Sharing the field among bonds: the XYZ model in a field on a graph of six sites and six bonds

Each site has a spin ½ with Pauli matrices X, Y, Z, and a string is a product of these. Enclose the lowest eigenvalue E₀ of
  (a) H = −3X₁X₂ − 2Y₁Y₂ − 3X₂X₃ + Y₂Y₃ + Z₂Z₃ − 3X₃X₄ − 2Y₃Y₄ − 5X₃X₅ − 2Y₃Y₅ − Z₃Z₅ − 4X₄X₅ − 2Y₄Y₅ − Z₄Z₅ − 3X₅X₆ + Y₅Y₆ + Z₅Z₆ − 6Z₁ − 2Z₂ − 2Z₃ − 6Z₄ − 6Z₅ − 2Z₆
  (b) H = −4X₁X₂ + Y₁Y₂ − Z₁Z₂ − 2X₂X₃ − Y₂Y₃ − 3X₃X₄ − Y₃Y₄ + 2Z₃Z₄ − 4X₃X₅ + Y₃Y₅ + 2Z₃Z₅ − 2X₄X₅ + Y₄Y₅ + 2Z₄Z₅ − 4X₅X₆ − 2Y₅Y₆ − Z₅Z₆ − 3Z₁ − 3Z₂ − 8Z₃ − 3Z₄ − 8Z₅ − 6Z₆

Bounds are rounded outwards (lower ones down, upper ones up). Percentages come from the rounded numbers as printed.

(a) Giving each term its own lowest eigenvalue, E₀ ≥ −59. On one bond, ZZ = q = ±1 is conserved, so YY = −qXX and the second Z is q times the first. That leaves two anticommuting strings, so xXX + yYY + zZZ with fields −b and −b′ has the lowest level qz − √((x − qy)² + (b + qb′)²), listed below for q = 1 and then −1. Each site's field may be divided among its bonds so as to raise the total. Split H into the left sides of
  −3X₁X₂ − 2Y₁Y₂ − 6Z₁ − Z₂ ≥ min(−√(1² + 7²), −√(5² + 5²)) = −5√2
  −3X₂X₃ + Y₂Y₃ + Z₂Z₃ − Z₂ ≥ min(1 − √(4² + 1²), −1 − √(2² + 1²)) = −1 − √5
  −3X₃X₄ − 2Y₃Y₄ − Z₃ − (9/2)Z₄ ≥ min(−√(1² + (11/2)²), −√(5² + (7/2)²)) = −√149/2
  −5X₃X₅ − 2Y₃Y₅ − Z₃Z₅ − Z₃ − (7/2)Z₅ ≥ min(−1 − √(3² + (9/2)²), 1 − √(7² + (5/2)²)) = 1 − √221/2
  −4X₄X₅ − 2Y₄Y₅ − Z₄Z₅ − (3/2)Z₄ − 2Z₅ ≥ min(−1 − √(2² + (7/2)²), 1 − √(6² + (1/2)²)) = −1 − √65/2
  −3X₅X₆ + Y₅Y₆ + Z₅Z₆ − (1/2)Z₅ − 2Z₆ ≥ min(1 − √(4² + (5/2)²), −1 − √(2² + (3/2)²)) = 1 − √89/2
So E₀ ≥ −5√2 − √5 − √65/2 − √89/2 − √149/2 − √221/2 ≥ −31.5916.

For an upper bound, take these blocks side by side (unnormalized, with Z = 1 on ↑):
  7|↑↑⟩ − 5|↑↓⟩ − 2|↓↑⟩ + |↓↓⟩ on sites 1 and 2, with ⟨Z₁⟩ = 69/79, ⟨X₂⟩ = −74/79, ⟨Y₂⟩ = 0, ⟨Z₂⟩ = 27/79, ⟨X₁X₂⟩ = 34/79, ⟨Y₁Y₂⟩ = 6/79
  5|↑↑⟩ − 3|↑↓⟩ − 4|↓↑⟩ + 2|↓↓⟩ on sites 3 and 5, with ⟨X₃⟩ = −26/27, ⟨Y₃⟩ = ⟨Y₅⟩ = 0, ⟨Z₃⟩ = 7/27, ⟨X₅⟩ = −23/27, ⟨Z₅⟩ = 14/27, ⟨X₃X₅⟩ = 22/27, ⟨Y₃Y₅⟩ = ⟨Z₃Z₅⟩ = 2/27
  5|↑⟩ − 2|↓⟩ on site 4, with ⟨X₄⟩ = −20/29, ⟨Y₄⟩ = 0, ⟨Z₄⟩ = 21/29
  2|↑⟩ − |↓⟩ on site 6, with ⟨X₆⟩ = −4/5, ⟨Y₆⟩ = 0, ⟨Z₆⟩ = 3/5
A term's mean is the product of its parts' means in the blocks. This gives ⟨H⟩ = −3·(34/79) − 2·(6/79) − 3·(−74/79)·(−26/27) + (27/79)·(7/27) − 3·(−26/27)·(−20/29) − 5·(22/27) − 2·(2/27) − 2/27 − 4·(−20/29)·(−23/27) − (21/29)·(14/27) − 3·(−23/27)·(−4/5) + (14/27)·(3/5) − 6·(69/79) − 2·(27/79) − 2·(7/27) − 6·(21/29) − 6·(14/27) − 2·(3/5) ≤ −29.9063.

Hence −31.5916 ≤ E₀ ≤ −29.9063, a gap of 5.6% of the trial energy's depth below the spectrum's mean (at 0). Numerically (uncertified) E₀ ≈ −30.1867, so the lower bound has 83% of the slack.

(b) Term by term, E₀ ≥ −65. Split H into the left sides of
  −4X₁X₂ + Y₁Y₂ − Z₁Z₂ − 3Z₁ − Z₂ ≥ min(−1 − √(5² + 4²), 1 − √(3² + 2²)) = −1 − √41
  −2X₂X₃ − Y₂Y₃ − 2Z₂ − Z₃ ≥ min(−√(1² + 3²), −√(3² + 1²)) = −√10
  −3X₃X₄ − Y₃Y₄ + 2Z₃Z₄ − 5Z₃ − (3/2)Z₄ ≥ min(2 − √(2² + (13/2)²), −2 − √(4² + (7/2)²)) = −2 − √113/2
  −4X₃X₅ + Y₃Y₅ + 2Z₃Z₅ − 2Z₃ − (9/2)Z₅ ≥ min(2 − √(5² + (13/2)²), −2 − √(3² + (5/2)²)) = 2 − √269/2
  −2X₄X₅ + Y₄Y₅ + 2Z₄Z₅ − (3/2)Z₄ − 3Z₅ ≥ min(2 − √(3² + (9/2)²), −2 − √(1² + (3/2)²)) = −2 − √13/2
  −4X₅X₆ − 2Y₅Y₆ − Z₅Z₆ − (1/2)Z₅ − 6Z₆ ≥ min(−1 − √(2² + (13/2)²), 1 − √(6² + (11/2)²)) = −1 − √185/2
So E₀ ≥ −35.6846.

For an upper bound, start from the state with X₁X₂ = Z₃ = Z₅ = Z₆ = 1, Y₁Y₂ = Z₄ = −1. With c = cos θ and s = sin θ, U = exp(iθG/2) has U†PU = cP + i·sPG if P anticommutes with G. Apply U in turn for
  G = Y₁X₂, c₁ = 3/5, s₁ = 4/5
  G = X₃Y₄, c₂ = 4/5, s₂ = 3/5
  G = X₃Y₅, c₃ = 24/25, s₃ = −7/25
Only products of the fixed strings have nonzero means in the starting state, so ⟨X₁X₂⟩ = c₁ = 3/5, ⟨Y₁Y₂⟩ = −c₁ = −3/5, ⟨Z₁Z₂⟩ = ⟨Z₆⟩ = 1, ⟨X₂X₃⟩ = ⟨Y₂Y₃⟩ = ⟨Y₄Y₅⟩ = ⟨X₅X₆⟩ = ⟨Y₅Y₆⟩ = 0, ⟨X₃X₄⟩ = s₂ = 3/5, ⟨Y₃Y₄⟩ = s₂c₃ = 72/125, ⟨Z₃Z₄⟩ = −c₃ = −24/25, ⟨X₃X₅⟩ = −s₃ = 7/25, ⟨Y₃Y₅⟩ = c₂s₃ = −28/125, ⟨Z₃Z₅⟩ = c₂ = 4/5, ⟨X₄X₅⟩ = −s₂s₃ = 21/125, ⟨Z₄Z₅⟩ = −c₂c₃ = −96/125, ⟨Z₅Z₆⟩ = ⟨Z₅⟩ = c₃ = 24/25, ⟨Z₁⟩ = ⟨Z₂⟩ = s₁ = 4/5, ⟨Z₃⟩ = c₂c₃ = 96/125, ⟨Z₄⟩ = −c₂ = −4/5. This gives ⟨H⟩ = −4·(3/5) − 3/5 − 1 − 3·(3/5) − 72/125 + 2·(−24/25) − 4·(7/25) − 28/125 + 2·(4/5) − 2·(21/125) + 2·(−96/125) − 24/25 − 3·(4/5) − 3·(4/5) − 8·(96/125) − 3·(−4/5) − 8·(24/25) − 6 = −33.096.

Hence −35.6846 ≤ E₀ ≤ −33.096, a gap of 7.8% of the trial energy's depth below the spectrum's mean (at 0). Numerically E₀ ≈ −33.7948, so the lower bound has 73% of the slack.